Zero-range trimers of two identical ⁸⁸Sr bosons and one ¹⁷³Yb atom

Two identical ⁸⁸Sr bosons and one ¹⁷³Yb atom are at rest in the continuum, with orbital angular momentum L = 0. Units are such that ħ²/2m = 1 and 88/173. The ⁸⁸Sr–¹⁷³Yb and ⁸⁸Sr–⁸⁸Sr pairs have zero-range s-wave forces, which act only while the third particle's wave number q is below Λ = 1. The scattering length is a₁ = −20, −200, −3000, ∞, 5000, 300 or 20 for the first, with a₂ = −10. Enclose the trimers' energies E = −B.

Bounds and ranges are rounded outwards (lower ends down, upper ends up), with λ and each entry of Schur's maximum rounded up. Percentage excesses come from the printed bounds.

Counting levels. Below the dimer threshold, the number of levels under −B equals the number of eigenvalues above 1 of the Skorniakov–Ter-Martirosian kernel K(q, q′) on 0 < q < Λ (Birman–Schwinger). With k = ħ²/2m, a pair ij and its spectator l have kinetic energy κp² + νq², where κ = kᵢ + kⱼ and ν = kₗ + kᵢkⱼ/κ, and d(q) is the pair's inverse scattering amplitude. Passing a particle k from a pair κ to a pair κ′ contributes w/(π sin φ) times the Legendre function Q₀(z) = artanh(1/z), where sin φ = k/√(κκ′) and w counts the exchanges:
⁸⁸Sr–¹⁷³Yb has κ = 261/173 and ν ≈ 1.337, so d₁(q) = √(0.8863q² + 0.6628B) − 1/a₁;
⁸⁸Sr–⁸⁸Sr has κ = 2 and ν ≈ 1.009, so d₂(q) = √(0.5043q² + (1/2)B) − 1/a₂;
w = 1 and sin φ ≈ 0.3372 give K₁₁ ≈ 0.9441 Q₀[((261/173)q² + (261/173)q′² + B)/((176/173)qq′)]/√(d₁(q) d₁(q′));
w = √2 and sin φ ≈ 0.5757 give K₁₂ ≈ 0.7819 Q₀[(2q² + (261/173)q′² + B)/(2qq′)]/√(d₁(q) d₂(q′)).
K is symmetric, and its other blocks vanish. These decimals are rounded, and everything is calculated from the unrounded κ, ν and sin φ.

Scale invariance. At B = 1/a = 0 and without the cut-off, each block multiplies q^(is − 1/2) by 2w sinh(φs)/[s sin 2φ cosh(πs/2)], with q measured in units of √κ. At s = 0 these form the matrix [1.0834, 1.8430; 1.8430, 0], whose top eigenvalue is at most λ = 2.463. It falls to 1 at s₀ ∈ [1.02346, 1.02347], so when every a is infinite there is an Efimov tower, with energy ratios tending to exp(2π/s₀) ≈ 464. Since Q₀ is positive and falls as B grows, Schur's test rules out levels below −B if d(q) ≥ λq√(ν/κ) for all q < Λ. Take a₁ = ∞. The worst q is Λ, so B ≤ max of κ(λΛ√(ν/κ) + 1/a)² − νΛ², that is of 6.78 and 4.44.

Sharper tests. A trace of K² or K⁴ below 1 also excludes levels. For two-sided bounds, K is interpolated at n Gauss points on each of about 6 panels (more at shallower depths). Analyticity bounds the error in the Hilbert–Schmidt norm by a δ ∝ 3⁻ⁿ, and no eigenvalue moves by more. For the lowest level:
test | B ≥ | B ≤ | its excess over the best lower bound | time
Schur's test | – | 6.78 | 18705% | <0.01 s
tr K² < 1 | – | 0.0694 | 92% | 0.05 s
tr K⁴ < 1 | – | 0.0397 | 10% | 0.07 s
n = 7, δ ≈ 0.069 | 0.012 | 0.058 | 61% | 0.1 s
n = 10, δ ≈ 0.0026 | 0.0354 | 0.0368 | 2.1% | 0.1 s
n = 14, δ ≈ 3.2×10⁻⁵ | 0.036046 | 0.036063 | 0.023% | 0.1 s
n = 19, δ ≈ 1.3×10⁻⁷ | 0.03605459 | 0.03605477 | 0.00050% | 0.2 s
At that level K's largest eigenvalues in size are about 1.000, −0.516, 0.220, −0.117 and 0.048; all but the 1 are slack in the traces. The leading eigenvector is 66% ⁸⁸Sr–¹⁷³Yb and 34% ⁸⁸Sr–⁸⁸Sr. As the depth below threshold shrinks, the three highest eigenvalues rise (uncertified; the trace runs over all, unrounded):
depth | first | second | third | tr K²
4 | 0.0703 | 0.00053 | 5.3×10⁻⁶ | 0.006431
0.4 | 0.4612 | 0.0356 | 0.00309 | 0.2751
0.04 | 0.9809 | 0.2098 | 0.0447 | 1.279
0.004 | 1.298 | 0.4475 | 0.1463 | 2.370
0.0004 | 1.443 | 0.6440 | 0.2705 | 3.136
4×10⁻⁶ | 1.522 | 0.8664 | 0.4942 | 3.995
4×10⁻⁸ | 1.531 | 0.9610 | 0.6636 | 4.589

The spectrum, with n = 19 (14 for the last column) and up to five levels. Depths are measured from the threshold.
a₁ | threshold B | depths of the levels | any other is shallower than
−20 | 0 | [0.01999, 0.02000] | 1×10⁻⁹
−200 | 0 | [0.03427, 0.03428] | 1×10⁻⁹
−3000 | 0 | [0.03593, 0.03594] | 1×10⁻⁹
∞ | 0 | [0.03605, 0.03606] | 1×10⁻⁹
5000 | 6.035×10⁻⁸ | [0.03612, 0.03613]; [1.358×10⁻⁷, 1.359×10⁻⁷] | 1×10⁻⁹
300 | 1.676×10⁻⁵ | [0.03724, 0.03725]; [7.762×10⁻⁶, 7.764×10⁻⁶] | 2×10⁻⁹
20 | 0.003772 | [0.05215, 0.05216] | 4×10⁻⁷
At a₁ = −20, −200 and −3000 the trimer is Borromean, as no pair binds.